# Onsager's bound, improved by the squares of the random-phase approximation: two C–S π bonds and one lone pair of thioketene with its C1–C2 bond stretched to 2.70 Å

Thioketene (C₂H₂S, SMILES C=C=S, with its heavy atoms numbered from the left), with its C1–C2 bond stretched from 1.29 to 2.70 Å. It lies in the yz plane. Bond lengths in Å: C2–S 1.56. We keep 6 electrons in 5 localized RHF/cc-pVDZ orbitals, and freeze the other 24. Filled in the mean field: 1 = sp(C2), 2 = πy(C2–S), 3 = πx(C2–S). Empty: 4 = πy*(C2–S), 5 = πx*(C2–S). The exchange integrals (pq|pq) listed below are rounded up, to keep the repulsion positive.

H = Σ h_pq E_pq + ½ Σ (pq|rs) (E_pq E_rs − δ_qr E_ps), where E_pq = a†_p↑ a_q↑ + a†_p↓ a_q↓. It is defined by these rounded integrals, in units of 10 millihartree, with h_pq = h_qp and (pq|rs) = (qp|rs) = (rs|pq). Any others are zero.
h11 = −245, h22 = −228, h33 = −227, h44 = −220, h55 = −219, h24 = −17, h35 = −17
(11|11) = 63, (11|22) = 32, (11|33) = 31, (11|44) = 48, (11|55) = 48, (22|22) = 43, (22|33) = 39, (22|44) = 39, (22|55) = 37, (33|33) = 43, (33|44) = 37, (33|55) = 39, (44|44) = 49, (44|55) = 45, (55|55) = 49
(12|12) = 2, (13|13) = 2, (14|14) = 8, (15|15) = 8, (23|23) = 2, (24|24) = 11, (25|25) = 2, (34|34) = 2, (35|35) = 10, (45|45) = 3
(11|24) = 13, (11|35) = 13, (22|24) = −2, (22|35) = −1, (33|24) = −2, (33|35) = −2, (44|24) = 8, (44|35) = 7, (55|24) = 7, (55|35) = 8
(12|14) = 3, (13|15) = 3, (23|45) = 1, (24|35) = 8, (25|34) = 1, (25|45) = 1, (34|45) = 1

Proved bounds are rounded outwards, the gaps between them come from the printed numbers, and a number after “at most” is rounded up. Means, estimates and other approximate numbers below are rounded one at a time, so a list of them can miss its exact total in the last digit, and one that shows as zero may just be small. The bounds and gains that are used to compare choices come from unrounded coefficients, so a proof with rounded ones can differ from them. Choices that are combined are tuned again together, so their gains do not simply add.

The aim is to bound the lowest energy E of 6 electrons from below, by writing H as nonnegative operators plus a one-electron operator. Write E12 for E_pq with p = 1 and q = 2, n1 = E11, T12 = E12 + E21 and |A|² = A†A.

## The repulsion as a sum of squares

Measure the densities from their mean-field values: δn1 = n1 − 2, δn2 = n2 − 2, δn3 = n3 − 2, δn4 = n4 and δn5 = n5. Let X_pq be δn_p for p = q and T_pq for p < q, and W = ½ Σ (pq|rs) X_pq X_rs, summed over p ≤ q and r ≤ s. Then H − W = Σ h_pq E_pq + J − S. Here J is the mean field's Hartree potential less its Hartree energy, and S = ½ Σ (pr|rq) E_pq is the self-interaction:
J = −706 + 252 n1 + 228 n2 + 226 n3 + 248 n4 + 248 n5 + 18 T24 + 20 T35
S = 41.5 n1 + 30 n2 + 29.5 n3 + 36.5 n4 + 36 n5 + 5 T24 + 5 T35

Completing the square in each X in turn (a Cholesky factorization) writes W as a sum of squares of Hermitian operators, whose weights are all positive: δn1 32, δn2 13, δn3 3.8, δn4 2.2, δn5 1.8, T12 1.0, T13 1.0, T14 1.8, T15 1.8, T23 1.0, T24 1.6, T25 1.0, T34 0.75, T35 1.2, T45 0.92. Dropping W, as Onsager did, leaves
H ≥ −706 − 34.5 n1 − 30 n2 − 30.5 n3 − 8.5 n4 − 7 n5 − 4 T24 − 2 T35
A one-electron operator is least when the lowest eigenvectors of its matrix are filled with two electrons each. Its eigenvalues, rounded down, are −34.5, −30.73, −30.67, −7.78 and −6.84, so E ≥ −706 − 2·34.5 − 2·30.73 − 2·30.67 = −897.8. Here and below, weights and slacks are shown rounded, but the weights' signs and the bounds on the eigenvalues were checked in exact arithmetic.

## A trial state

H is small enough to diagonalize numerically, so we use the ground state and its energy to choose a short trial state, allowing up to seven configurations and 26 determinants in all. For an upper bound, mix these configurations, where |20↑2↓⟩ means a†_1↑ a†_1↓ a†_3↑ a†_4↑ a†_4↓ a†_5↓ acting on the vacuum, and so on:
φ1 = |22200⟩
φ2 = |2↑↑↓↓⟩ − |2↑↓↓↑⟩ − |2↓↑↑↓⟩ + |2↓↓↑↑⟩
φ3 = |20220⟩
φ4 = |22002⟩
φ5 = |02220⟩
φ6 = |02202⟩
φ7 = |20↑2↓⟩ − |20↓2↑⟩
The determinant |22200⟩ has the energy −2·245 − 2·228 − 2·227 + 63 + 43 + 43 + 4·32 + 4·31 + 4·39 − 2·2 − 2·2 − 2·2 = −855. By the Slater–Condon rules, the lower triangle of ⟨φi|H + 855|φj⟩ is
φ1: 0
φ2: −30, 338
φ3: 11, −30, 66
φ4: 10, −30, 0, 70
φ5: 8, 0, 2, 0, 70
φ6: 8, 0, 0, 2, 3, 74
φ7: 0, −74, 34, 0, 0, 0, 246
Take ψ = 100 φ1 + 7 φ2 − 14 φ3 − 10 φ4 − 10 φ5 − 9 φ6 + 4 φ7. Then ⟨ψ|H + 855|ψ⟩ = −66184 and ⟨ψ|ψ⟩ = 10705, so E ≤ −855 − 66184/10705 ≤ −861.18.

## Where the slack is

Dropping W treats every X as if it could stay at zero. But in |22200⟩ a transition density T_ia, from an orbital i to an emptier orbital a, has ⟨T_ia²⟩ = n_i − n_a, so the loss should be near ½ Σ (n_i − n_a)(ia|ia) = 8 + 8 + 11 + 2 + 2 + 10 = 41. The bounds are in fact about 36.62 apart, of which ⟨W⟩ in ψ is 31.54, and 5.08 is the one-electron operator's mean in ψ above its minimum.

## Squares that nearly vanish on the ground state

The de-excitation E_ia gives zero on the mean-field state, so a square built around it wastes little. With a little T_ia added, w E_ia + c T_ia = (w + c) E_ia + c E_ai has the form of an annihilation operator of the random-phase approximation. For any C = Σ c_pq X_pq and w > 0,
|w E_ia + C|²/w = w E_ai E_ia + ½ (T_ia C + C T_ia) + C²/w + ½ [E_ai − E_ia, C].
The two middle terms come out of W. The commutator is a one-electron operator, by [E_pq, E_rs] = δ_qr E_ps − δ_ps E_rq. The first term has to be paid for by the gap between the two orbitals' levels, which are the coefficients of n_i and n_a in the bound on H above. The operator E_ai E_ia is at most 2, and vanishes if a is empty or i is full, so for any split w = u + v with u, v ≥ 0,
2u (2 − n_i) + 2v n_a − w E_ai E_ia ≥ 0.
Subtracting this from H raises level i by 2u and lowers level a by 2v. For an estimate take C = c T_ia alone. It uses up the term ½ K T_ia² of W, where K = (ia|ia), when c + c²/w = K/2, and its commutator c (n_a − n_i) then gains c for each electron that i has more than a. The levels meet when 2w + 2c reaches their gap Δ, which gives c = KΔ/(2K + 2Δ).

| excitation i → a | K | Δ | c | w | estimated gain |
| --- | --- | --- | --- | --- | --- |
| 1 → 4 | 8 | 26 | 3.06 | 9.9 | 6.1 |
| 1 → 5 | 8 | 27.5 | 3.1 | 10.7 | 6.2 |
| 2 → 4 | 11 | 21.5 | 3.64 | 7.1 | 7.3 |
| 2 → 5 | 2 | 23 | 0.9 | 10.6 | 1.8 |
| 3 → 4 | 2 | 22 | 0.9 | 10.1 | 1.8 |
| 3 → 5 | 10 | 23.5 | 3.51 | 8.2 | 7.0 |

Excitations that share an orbital have to share its distance from the Fermi level, so begin with the best set that share none, leaving out any that gains under a tenth as much as the largest. That is 2 → 4 and 3 → 5, for an estimated gain of 14.3. Once T_ia² is used up, W can stay positive only if its other terms with T_ia go too. So each further X_pq enters C with about (ia|pq)/(1 + 2c/w), less whatever any other squares already take of that coupling. Since all the levels have to fit around one Fermi level, we take w and its split into u and v from a numerical optimization of every coefficient, and then tune them to suit this rule for C.

For 2 → 4 take u = 2.1 and v = 3.2:
8.4 − 4.2 n2 + 6.4 n4 − 5.3 E42E24 ≥ 0
|5.3 E24 + C24|²/5.3 ≥ 0, with C24 = 3.01 T24 + 4.4 δn1 − 0.9 δn2 − 0.7 δn3 + 2.9 δn4 + 2.2 δn5 + 1.66 T35
½ [E42 − E24, C24] = −3.01 n2 + 3.01 n4 − 1.9 T24

For 3 → 5 take u = 2.6 and v = 5.3:
10.4 − 5.2 n3 + 10.6 n5 − 7.9 E53E35 ≥ 0
|7.9 E35 + C35|²/7.9 ≥ 0, with C35 = 3.18 T35 + 5.7 δn1 − 0.3 δn2 − 0.9 δn3 + 2.9 δn4 + 3.7 δn5 + 2.47 T24
½ [E53 − E35, C35] = −3.18 n3 + 3.18 n5 − 2.3 T35

Subtract all these nonnegative operators from H. An exact Cholesky factorization confirms that what remains of W is still a sum of squares. Its terms in the T_ia² are roughly
4.0 T14² + 4.0 T15² + 0.0083 T24² + 1.0 T25² + 1.0 T34² + 0.020 T35²
Dropping it leaves
H ≥ −724.8 − 34.5 n1 − 22.79 n2 − 22.12 n3 − 17.91 n4 − 20.78 n5 − 2.1 T24 + 0.3 T35
Its eigenvalues, rounded down, are −34.5, −23.57, −22.19, −20.72 and −17.14, so E ≥ −724.8 − 2·34.5 − 2·23.57 − 2·22.19 = −885.32.

The lower bound is at most 24.14 below the upper bound. Evaluating each nonnegative part in ψ shows where that slack lies.

| part | slack |
| --- | --- |
| the bound on E42E24 | 0.35 |
| the square for 2 → 4 | 1.38 |
| the bound on E53E35 | 0.31 |
| the square for 3 → 5 | 1.22 |
| what remains of W | 18.28 |
| the one-electron part | 2.61 |
| rounding of the total and of the rows above | −0.01 |

## What to add next

- A square for another excitation takes its exchange integral out of W, but competes for the same gaps.
- The bound on E_ai E_ia is loose when both electrons have moved from i to a. Squares of pair operators can put that slack to use. A plain square leaves a loss of K − 2c = K²/(K + Δ), which is roughly twice the pair's true correlation energy, so they should win back about half of that.
- Any sum q of the δn is an integer, so q(q + 1) ≥ 0 and q(q − 1) ≥ 0. Subtracting a multiple of the first spends some of W to lower those orbitals' levels, and of the second to raise them, which can leave more room for u and v.
- A leftover term in T_ia lets the one-electron part mix i and a without paying any repulsion. Centring the squares on another density adds that density's potential, which can cancel the term.

With every coefficient optimized numerically, the inequalities used so far would give about −884.72. The table has a selection of candidates. The last column is how much each candidate would add to that, optimized in the same way (computed, not proved).

| candidate | evidence | gain |
| --- | --- | --- |
| a square for 1 → 4 | what remains of W's T14² term is 6.2 in ψ, and level 4 is now 16.6 above level 1 | 4.14 |
| a square for 1 → 5 | what remains of W's T15² term is 6.4 in ψ, and level 5 is now 13.7 above level 1 | 5.20 |
| a square for 2 → 5 | what remains of W's T25² term is 1.9 in ψ, and level 5 is now 2.0 above level 2 | 1.37 |
| a square for 3 → 4 | what remains of W's T34² term is 1.9 in ψ, and level 4 is now 4.2 above level 3 | 1.00 |
| pair squares for 2 → 4 | ½ K²/(K + Δ) ≈ 1.86 | 1.66 |
| pair squares for 3 → 5 | ½ K²/(K + Δ) ≈ 1.49 | 0.44 |
| a downward shift of levels 3 and 5 | now at −22.1 and −20.8 | 0.00 |
| an upward shift of levels 3 and 5 | now at −22.1 and −20.8 | 0.00 |
| new centres | T24 has the coefficient −2.1, and level 4 is now 4.9 above level 2 | 1.88 |

Go through the best candidates in order of gain, keeping each that still adds enough to those already kept, up to three now and two more in a second and last round. What counts as enough is set afresh in each round, from its best gain and the distance to the upper bound. Take a square for 1 → 5, a square for 1 → 4 and new centres, for a bound of about −873.46.

After that the others would add: a square for 2 → 5, 0.87; a square for 3 → 4, 0.82; pair squares for 2 → 4, 0.86; pair squares for 3 → 5, 0.61; a downward shift of levels 3 and 5, 0.00; an upward shift of levels 3 and 5, 0.08. None of these is much more than a tenth of the distance to the upper bound, so stop there.

## The improved proof

Start again from Onsager's form of H, with new weights and with operators D in place of the C. The weights are found as before, and the D follow the same rule as the C. With that rule and the rounding, the proof can fall short of the optimized bound.

For 2 → 4 take u = 7.2 and v = 0:
28.8 − 14.4 n2 − 7.2 E42E24 ≥ 0
|7.2 E24 + D24|²/7.2 ≥ 0, with D24 = 3.33 T24 + 5.1 δn1 − δn2 − 0.8 δn3 + 3.3 δn4 + 2.6 δn5 + 2.12 T35
½ [E42 − E24, D24] = −3.33 n2 + 3.33 n4 − 2.15 T24

For 3 → 5 take u = 7.2 and v = 0:
28.8 − 14.4 n3 − 7.2 E53E35 ≥ 0
|7.2 E35 + D35|²/7.2 ≥ 0, with D35 = 3.06 T35 + 5.4 δn1 − 0.2 δn2 − 0.8 δn3 + 2.7 δn4 + 3.5 δn5 + 2.12 T24
½ [E53 − E35, D35] = −3.06 n3 + 3.06 n5 − 2.15 T35

For 1 → 5 take u = 3.8 and v = 0.6:
15.2 − 7.6 n1 + 1.2 n5 − 4.4 E51E15 ≥ 0
|4.4 E15 + D15|²/4.4 ≥ 0, with D15 = 2.53 T15 + 1.4 T13
½ [E51 − E15, D15] = −2.53 n1 + 2.53 n5 + 0.7 T35

For 1 → 4 take u = 4 and v = 0:
16 − 8 n1 − 4 E41E14 ≥ 0
|4 E14 + D14|²/4 ≥ 0, with D14 = 2.47 T14 + 1.3 T12
½ [E41 − E14, D14] = −2.47 n1 + 2.47 n4 + 0.65 T24

To recentre, replace each X by X − x in the D and in what remains of W, and each E_ia in its square by E_ia − x_ia/2. These squares stay nonnegative, and the commutators don't change. The x are tuned numerically along with the weights, and x_ia tends to have the opposite sign to the leftover coefficient of T_ia:
−0.14 for δn1, −0.12 for δn2, −0.1 for δn3, 0.22 for δn4, 0.14 for δn5, 0.14 for T24, −0.12 for T35
The old squares minus the new ones is linear in the X, and joins the one-electron part. It is Σ (pq|rs) x_pq (X_rs − ½ x_rs) + ½ Σ w x_ia (T_ia − ½ x_ia). That comes to
−4.521 + 1.78 n1 + 0.06 n2 + 0.24 n3 + 2.26 n4 + 1.72 n5 + 2.444 T24 + 0.648 T35

Subtract all these nonnegative operators from H. An exact Cholesky factorization confirms that what remains of W is still a sum of squares. Its terms in the T_ia² are roughly
0.0048 T14² + 0.015 T15² + 0.0057 T24² + 1.0 T25² + 1.0 T34² + 0.015 T35²
Dropping it leaves
H ≥ −799.321 − 12.12 n1 − 12.21 n2 − 12.8 n3 − 12.04 n4 − 12.07 n5 − 0.056 T24 + 0.098 T35
Its eigenvalues, rounded down, are −12.82, −12.23, −12.12, −12.06 and −12.03, so E ≥ −799.321 − 2·12.82 − 2·12.23 − 2·12.12 = −873.661.

The lower bound is at most 12.49 below the upper bound. Evaluating each nonnegative part in ψ shows where that slack lies.

| part | slack |
| --- | --- |
| the bound on E42E24 | 0.31 |
| the square for 2 → 4 | 1.27 |
| the bound on E53E35 | 0.13 |
| the square for 3 → 5 | 1.24 |
| the bound on E51E15 | 0.26 |
| the square for 1 → 5 | 1.69 |
| the bound on E41E14 | 0.20 |
| the square for 1 → 4 | 1.69 |
| what remains of W | 5.57 |
| the one-electron part | 0.12 |
| rounding of the total and of the rows above | 0.01 |

## Result

So, rounding outwards, −873.67 ≤ E ≤ −861.18 is proved for this Hamiltonian. The window is 12.49 wide (about 125 millihartree), against the 6.18 by which the upper bound lies below the mean-field determinant. Diagonalizing in floating point gives E ≈ −861.94, which isn't part of the proof.

# The same method for 6 electrons in 5 orbitals of thioketene with its C1–C2 bond stretched to 1.95 Å

Thioketene (C₂H₂S, SMILES C=C=S, with its heavy atoms numbered from the left), with its C1–C2 bond stretched from 1.29 to 1.95 Å. It lies in the yz plane. Bond lengths in Å: C2–S 1.56. We keep 6 electrons in 5 localized RHF/cc-pVDZ orbitals, and freeze the other 24. Filled in the mean field: 1 = σ(C1–C2), 2 = πy(C2–S), 3 = πx(C2–S). Empty: 4 = πy*(C2–S), 5 = πx*(C1–C2–S).

H = Σ h_pq E_pq + ½ Σ (pq|rs) (E_pq E_rs − δ_qr E_ps), where E_pq = a†_p↑ a_q↑ + a†_p↓ a_q↓. It is defined by these rounded integrals, in millihartree, with h_pq = h_qp and (pq|rs) = (qp|rs) = (rs|pq). Any others are zero.
h11 = −2414, h22 = −2248, h33 = −2202, h44 = −2132, h55 = −2000, h24 = −155, h35 = 115
(11|11) = 599, (11|22) = 304, (11|33) = 278, (11|44) = 437, (11|55) = 436, (22|22) = 426, (22|33) = 388, (22|44) = 402, (22|55) = 336, (33|33) = 432, (33|44) = 359, (33|55) = 341, (44|44) = 485, (44|55) = 410, (55|55) = 432
(12|12) = 15, (13|13) = 9, (14|14) = 55, (15|15) = 45, (23|23) = 19, (24|24) = 107, (25|25) = 9, (34|34) = 10, (35|35) = 76, (45|45) = 18
(11|24) = 123, (11|35) = −99, (22|24) = −15, (22|35) = 14, (33|24) = −27, (33|35) = 39, (44|24) = 77, (44|35) = −47, (55|24) = 72, (55|35) = −66
(12|14) = 28, (13|15) = −19, (23|25) = 3, (23|34) = −6, (23|45) = −12, (24|35) = −72, (25|34) = −9, (25|45) = 6, (34|45) = −4

The aim is to bound the lowest energy E of 6 electrons from below, by writing H as nonnegative operators plus a one-electron operator.

## The repulsion as a sum of squares

Measure the densities from their mean-field values: δn1 = n1 − 2, δn2 = n2 − 2, δn3 = n3 − 2, δn4 = n4 and δn5 = n5. Then H − W = Σ h_pq E_pq + J − S.
J = −6794 + 2362 n1 + 2236 n2 + 2196 n3 + 2396 n4 + 2226 n5 + 162 T24 − 92 T35
S = 361.5 n1 + 288 n2 + 273 n3 + 337.5 n4 + 290 n5 + 45 T24 − 23.5 T35

Completing the square in each X in turn (a Cholesky factorization) writes W as a sum of squares of Hermitian operators, whose weights are all positive: δn1 300, δn2 136, δn3 39, δn4 23, δn5 22, T12 7.5, T13 4.5, T14 1.4, T15 2.4, T23 9.5, T24 13, T25 4.3, T34 0.25, T35 3.9, T45 1.4. Dropping W, as Onsager did, leaves
H ≥ −6794 − 413.5 n1 − 300 n2 − 279 n3 − 73.5 n4 − 64 n5 − 38 T24 + 46.5 T35
Its eigenvalues, rounded down, are −413.5, −306.3, −288.7, −67.3 and −54.4, so E ≥ −6794 − 2·413.5 − 2·306.3 − 2·288.7 = −8811.

## A trial state

H is small enough to diagonalize numerically, so we use the ground state and its energy to choose a short trial state, allowing up to seven configurations and 26 determinants in all. For an upper bound, mix these configurations, where |20↑2↓⟩ means a†_1↑ a†_1↓ a†_3↑ a†_4↑ a†_4↓ a†_5↓ acting on the vacuum, and so on:
φ1 = |22200⟩
φ2 = |2↑↑↓↓⟩ − |2↑↓↓↑⟩ − |2↓↑↑↓⟩ + |2↓↓↑↑⟩
φ3 = |20220⟩
φ4 = |22002⟩
φ5 = |02220⟩
φ6 = |20↑2↓⟩ − |20↓2↑⟩
φ7 = |02202⟩
The determinant |22200⟩ has the energy −2·2414 − 2·2248 − 2·2202 + 599 + 426 + 432 + 4·304 + 4·278 + 4·388 − 2·15 − 2·9 − 2·19 = −8477. By the Slater–Condon rules, the lower triangle of ⟨φi|H + 8477|φj⟩ is
φ1: 0
φ2: 270, 3372
φ3: 107, 264, 645
φ4: 76, 264, 0, 776
φ5: 55, 0, 15, 0, 980
φ6: 0, −740, −230, 0, 0, 2412
φ7: 45, 0, 0, 9, 18, 0, 919
Take ψ = 100 φ1 − 7 φ2 − 14 φ3 − 7 φ4 − 5 φ5 − 3 φ6 − 5 φ7. Then ⟨ψ|H + 8477|ψ⟩ = −454299 and ⟨ψ|ψ⟩ = 10509, so E ≤ −8477 − 454299/10509 ≤ −8520.2.

## Where the slack is

Dropping W treats every X as if it could stay at zero. But in |22200⟩ a transition density T_ia, from an orbital i to an emptier orbital a, has ⟨T_ia²⟩ = n_i − n_a, so the loss should be near ½ Σ (n_i − n_a)(ia|ia) = 55 + 45 + 107 + 9 + 10 + 76 = 302. The bounds are in fact about 290.8 apart, of which ⟨W⟩ in ψ is 234.3, and 56.5 is the one-electron operator's mean in ψ above its minimum.

## Squares that nearly vanish on the ground state

| excitation i → a | K | Δ | c | w | estimated gain |
| --- | --- | --- | --- | --- | --- |
| 1 → 4 | 55 | 340 | 23.7 | 146 | 47 |
| 1 → 5 | 45 | 349.5 | 20 | 155 | 40 |
| 2 → 4 | 107 | 226.5 | 36.3 | 77 | 73 |
| 2 → 5 | 9 | 236 | 4.3 | 114 | 9 |
| 3 → 4 | 10 | 205.5 | 5 | 98 | 10 |
| 3 → 5 | 76 | 215 | 28.1 | 79 | 56 |

Excitations that share an orbital have to share its distance from the Fermi level, so begin with the best set that share none, leaving out any that gains under a tenth as much as the largest. That is 2 → 4 and 3 → 5, for an estimated gain of 129. Once T_ia² is used up, W can stay positive only if its other terms with T_ia go too. So each further X_pq enters C with about (ia|pq)/(1 + 2c/w), less whatever any other squares already take of that coupling.

For 2 → 4 take u = 22 and v = 36:
88 − 44 n2 + 72 n4 − 58 E42E24 ≥ 0
|58 E24 + C24|²/58 ≥ 0, with C24 = 31 T24 + 48 δn1 − 5 δn2 − 7 δn3 + 33 δn4 + 26 δn5 − 19.4 T35
½ [E42 − E24, C24] = −31 n2 + 31 n4 − 19 T24

For 3 → 5 take u = 16 and v = 35:
64 − 32 n3 + 70 n5 − 51 E53E35 ≥ 0
|51 E35 + C35|²/51 ≥ 0, with C35 = 22 T35 − 36 δn1 + 6 δn2 + 18 δn3 − 13 δn4 − 26 δn5 − 17.1 T24
½ [E53 − E35, C35] = −22 n3 + 22 n5 + 22 T35

Subtract all these nonnegative operators from H. An exact Cholesky factorization confirms that what remains of W is still a sum of squares. Its terms in the T_ia² are roughly
28 T14² + 23 T15² + 0.20 T24² + 4.5 T25² + 5.0 T34² + 0.021 T35²
Dropping it leaves
H ≥ −6946 − 413.5 n1 − 225 n2 − 225 n3 − 176.5 n4 − 156 n5 − 19 T24 + 24.5 T35
Its eigenvalues, rounded down, are −413.5, −232.9, −231.6, −170 and −148.2, so E ≥ −6946 − 2·413.5 − 2·232.9 − 2·231.6 = −8702.

The lower bound is at most 181.8 below the upper bound.

| part | slack |
| --- | --- |
| the bound on E42E24 | 2.7 |
| the square for 2 → 4 | 12.9 |
| the bound on E53E35 | 0.8 |
| the square for 3 → 5 | 11.7 |
| what remains of W | 116.7 |
| the one-electron part | 37.0 |

## What to add next

With every coefficient optimized numerically, the inequalities used so far would give about −8696.5. The table has a selection of candidates. The last column is how much each candidate would add to that, optimized in the same way (computed, not proved).

| candidate | evidence | gain |
| --- | --- | --- |
| a square for 1 → 4 | what remains of W's T14² term is 48 in ψ, and level 4 is now 237 above level 1 | 29.4 |
| a square for 1 → 5 | what remains of W's T15² term is 40 in ψ, and level 5 is now 258 above level 1 | 26.8 |
| a square for 2 → 5 | what remains of W's T25² term is 9 in ψ, and level 5 is now 69 above level 2 | 5.5 |
| a square for 3 → 4 | what remains of W's T34² term is 10 in ψ, and level 4 is now 49 above level 3 | 6.0 |
| pair squares for 2 → 4 | ½ K²/(K + Δ) ≈ 17.2 | 14.1 |
| pair squares for 3 → 5 | ½ K²/(K + Δ) ≈ 9.9 | 12.3 |
| a downward shift of levels 2 and 4 | now at −225 and −177 | 0.0 |
| an upward shift of levels 2 and 4 | now at −225 and −177 | 0.0 |
| new centres | T35 has the coefficient 25, and level 5 is now 69 above level 3 | 36.4 |

Take new centres, a square for 1 → 4 and a square for 1 → 5, for a bound of about −8587.9.

After that the others would add: a square for 2 → 5, 4.9; a square for 3 → 4, 5.2; pair squares for 2 → 4, 7.8; pair squares for 3 → 5, 5.0; a downward shift of levels 2 and 4, 0.0; an upward shift of levels 2 and 4, 1.2.

Take pair squares for 2 → 4 as well, for a bound of about −8580.1.

## The improved proof

Start again from Onsager's form of H, with new weights and with operators D in place of the C.

With the pair operator P_p = a_p↓ a_p↑, the bound on E_ai E_ia still holds after subtracting 2u |P_i†|² + 2v |P_a|². Put in their place 2u |P_i† + t P_a†|² + 2v |P_a + t P_i|², which nearly vanish if −t is near the amplitude for moving the pair from i to a. Since 2 (P_a†P_i + P_i†P_a) = T_ia² − 2 E_ai E_ia + n_a − n_i, 2|P_i|² ≤ n_i and 2|P_a†|² ≤ 2 − n_a, that gives
2u (2 − n_i) + 2v n_a + ½ s (T_ia² + n_a − n_i) + u t² (2 − n_a) + v t² n_i − w E_ai E_ia ≥ 0,
where s = 2 (u + v) t and w = u + v + s. We round u t² and v t² up.

For 2 → 4 take u = 73, v = 0 and s = 28, so that t ≈ 0.19:
297.4 − 160 n2 + 11.3 n4 + 14 T24² − 101 E42E24 ≥ 0
|101 E24 + D24|²/101 ≥ 0, with D24 = 26.9 T24 + 67 δn1 − 8 δn2 − 11 δn3 + 45 δn4 + 37 δn5 − 24.9 T35
½ [E42 − E24, D24] = −26.9 n2 + 26.9 n4 − 26.5 T24

For 3 → 5 take u = 75 and v = 12:
300 − 150 n3 + 24 n5 − 87 E53E35 ≥ 0
|87 E35 + D35|²/87 ≥ 0, with D35 = 24.7 T35 − 42 δn1 + 7 δn2 + 21 δn3 − 16 δn4 − 30 δn5 − 21.5 T24
½ [E53 − E35, D35] = −24.7 n3 + 24.7 n5 + 25.5 T35

For 1 → 4 take u = 65 and v = 0:
260 − 130 n1 − 65 E41E14 ≥ 0
|65 E14 + D14|²/65 ≥ 0, with D14 = 20.8 T14 + 17 T12
½ [E41 − E14, D14] = −20.8 n1 + 20.8 n4 + 8.5 T24

For 1 → 5 take u = 53 and v = 0:
212 − 106 n1 − 53 E51E15 ≥ 0
|53 E15 + D15|²/53 ≥ 0, with D15 = 16.9 T15 − 12 T13
½ [E51 − E15, D15] = −16.9 n1 + 16.9 n5 − 6 T35

To recentre, replace each X by X − x in the D and in what remains of W, and each E_ia in its square by E_ia − x_ia/2. The x are tuned numerically along with the weights, and x_ia tends to have the opposite sign to the leftover coefficient of T_ia:
−0.06 for δn1, −0.08 for δn2, −0.08 for δn3, 0.14 for δn4, 0.08 for δn5, −0.02 for T24, −0.14 for T35
The old squares minus the new ones is linear in the X, and joins the one-electron part. It is Σ (pq|rs) x_pq (X_rs − ½ x_rs) + ½ Σ (w − 2s) x_ia (T_ia − ½ x_ia). That comes to
−30.2558 + 24.96 n1 − 1.86 n2 − 9.66 n3 + 18.64 n4 + 19.44 n5 + 20.01 T24 − 25.45 T35

Subtract all these nonnegative operators from H. An exact Cholesky factorization confirms that what remains of W is still a sum of squares. Its terms in the T_ia² are roughly
0.044 T14² + 0.21 T15² + 0.12 T24² + 4.5 T25² + 5.0 T34² + 0.15 T35²
Dropping it leaves
H ≥ −7893.6558 − 114.84 n1 − 114.96 n2 − 113.96 n3 − 113.86 n4 − 110.16 n5 + 0.01 T24 + 1.55 T35
Its eigenvalues, rounded down, are −115, −114.9, −114.6, −113.9 and −109.7, so E ≥ −7893.6558 − 2·115 − 2·114.9 − 2·114.6 = −8582.6558.

The lower bound is at most 62.5 below the upper bound.

| part | slack |
| --- | --- |
| the bound on E42E24 | 0.7 |
| the square for 2 → 4 | 4.8 |
| the bound on E53E35 | 0.9 |
| the square for 3 → 5 | 8.5 |
| the bound on E41E14 | 0.9 |
| the square for 1 → 4 | 8.7 |
| the bound on E51E15 | 0.8 |
| the square for 1 → 5 | 7.0 |
| what remains of W | 28.4 |
| the one-electron part | 1.7 |
| rounding of the total and of the rows above | 0.1 |

## Result

So, rounding outwards, −8582.7 ≤ E ≤ −8520.2 is proved for this Hamiltonian. The window is 62.5 millihartree wide, against the 43.2 by which the upper bound lies below the mean-field determinant. Diagonalizing in floating point gives E ≈ −8524.5, which isn't part of the proof.